Stretching zero-point energy of 2,2-difluorooxetane

Consider the 4 bonds to hydrogen of 2,2-difluorooxetane (SMILES FC1(F)CCO1), leaving out all other motion: 1 and 2 are C–H (1.101 Å, a = 1.95 Å⁻¹); 3 and 4 are C–H (1.097 Å, a = 1.92 Å⁻¹). With Δrᵢ a bond's extension and aᵢ its Morse parameter, let xᵢ = aᵢΔrᵢ ∈ ℝ, pᵢ = −i∂/∂xᵢ and yᵢ = 1 − exp(−xᵢ). Wilson's kinetic matrix and B3LYP/def2-SVP force constants, rounded and without couplings under 0.4%, give symmetric matrices g and f. In cm⁻¹, H = p·gp + y·fy, with

p·gp = 68.9(p₁² + p₂²) + 66.8(p₃² + p₄²) − 3.6p₁p₂ − 3.7p₃p₄,
y·fy = 34900(y₁² + y₂²) + 37100(y₃² + y₄²) + 600y₁y₂.

Bound its lowest eigenvalue E. All claims are about this model, not about experiment.

Bounds, including any figure marked "at least", are rounded outwards (lower ones down, upper ones up); within lower bounds, ε and d·η/2 are rounded up, and the bonds' energies down, while the full N is shrunk slightly. The percentages below come from the printed numbers.

Uncoupled, each bond would be a Morse oscillator with energy √(gᵢᵢfᵢᵢ) − gᵢᵢ/4, in all 2·1533.4555 + 2·1557.5554 = 6182.0218. Since |2gᵢⱼpᵢpⱼ| ≤ ε(gᵢᵢpᵢ² + gⱼⱼpⱼ²) for ε = |gᵢⱼ|/√(gᵢᵢgⱼⱼ), and likewise for f, paying for the cross terms leaves the shares (0.973, 0.973, 0.972, 0.972) of the gᵢᵢ and (0.991, 0.991, 1, 1) of the fᵢᵢ. So E ≥ 2·1505.94 + 2·1535.82 = 6083.52, and with one quantum in bond 1 the next level is at least 8994.85.

Completing a square with any vector field F(x) gives p·gp ≥ div F − F·g⁻¹F. Take F = N(y − η) for a matrix N with diagonal d, so that div F = Σdᵢ(1 − yᵢ), and put η = f⁻¹d/2. What remains is a quadratic form, and

E ≥ tr N − d·η/2 whenever f − Nᵀg⁻¹N ⪰ 0.

For N = diag(1536.8, 1536.8, 1552.3, 1552.3) that matrix has the pivots 599, 4.93, 1000, 0.299, and E ≥ 6178.2 − 66.03. The choice N = √(gf) makes the matrix vanish. Its trace is half the sum of the harmonic frequencies 3073.7, 3104.6, 3128.1, 3191.8, which before their rounding is at least 6249.1023. It has d = (1550.45, 1550.45, 1574.10, 1574.10) and η = (0.0220, 0.0220, 0.0212, 0.0212), whose unrounded values give d·η/2 ≤ 67.5397. A rounded version that passes the test exactly is N = [1550.44, −13.59, 0, 0; −13.59, 1550.44, 0, 0; 0, 0, 1574.1, −21.8; 0, 0, −21.8, 1574.1], which gives 6181.540.

From above, take the product of exp(−bᵢ(1 − mᵢ)xᵢ + bᵢyᵢ), with b = (22.51, 22.51, 23.57, 23.57) and means ⟨y⟩ = m = (0.022, 0.022, 0.0212, 0.0212). Its energy is 3057.915 (kinetic) + 3056.978 (variances) + 67.422 (m·fm). Ritz's method multiplies it by polynomials in y. Each distance below is to the best opposite bound, 6181.568329 or 6181.568330, relative to the anharmonic correction 67.5397.

method | bound | distance | time
N diagonal | ≥ 6112.17 | 103% | 20 ms
N on bonds that meet (8 entries) | ≥ 6181.5626 | 0.0085% | 20 ms
N full (16 entries) | ≥ 6181.5626 | 0.0085% | 3 ms
degree 0 (1 function) | ≤ 6182.32 | 1.1% | 20 ms
degree 2 (15 functions) | ≤ 6181.580 | 0.017% | 20 ms
degree 4 (70 functions) | ≤ 6181.568341 | 1.8×10⁻⁵% | 30 ms
degree 6 (210 functions) | ≤ 6181.568330 | 1.5×10⁻⁶% | 40 ms

Temple's inequality, with the variance 0.0008257 at degree 6 and the next level's bound 8994.85, gives E ≥ 6181.568329. That beats the full N. So 6181.568329 ≤ E ≤ 6181.568330 for 2,2-difluorooxetane, and the uncoupled value is too high by at least 0.45.

Forcing some entries of N to zero, and maximizing its trace again, shows what the 4 kinds of pair with the largest |NᵢⱼNⱼᵢ| are worth; the loss is the fall in the lower bound. Couplings are relative to the geometric mean of the diagonal, and the correlation of the y's is the Ritz state's.

pairs | bonds | in g | in f | correlation | loss
(3,4) | C–H, C–H | −0.028 | 0 | −0.014 | 43
(1,2) | C–H, C–H | −0.026 | 0.009 | −0.017 | 27
(1,3) (2,4) | C–H, C–H | 0 | 0 | 0.000 | <0.3
(1,4) (2,3) | C–H, C–H | 0 | 0 | 0.000 | <0.3

For other masses, recalculate the full N, and the Ritz value at degree 6 with b and m adapted to the new g. A deuteron on bond 1 makes g₁₁ = 37.12 and 5776.7721 ≤ E ≤ 5776.7784. A deuteron on bond 3 makes g₃₃ = 35.99 and 5770.3604 ≤ E ≤ 5770.3668. In this model deuterium therefore prefers bond 3 (C–H), by at least 6.4 cm⁻¹.

Gaps and ratios use the printed bounds unless stated. Intermediate decimals and uncertified values are each rounded from full precision. The final lower bound is from Temple's inequality. The rounded N that is printed proves less.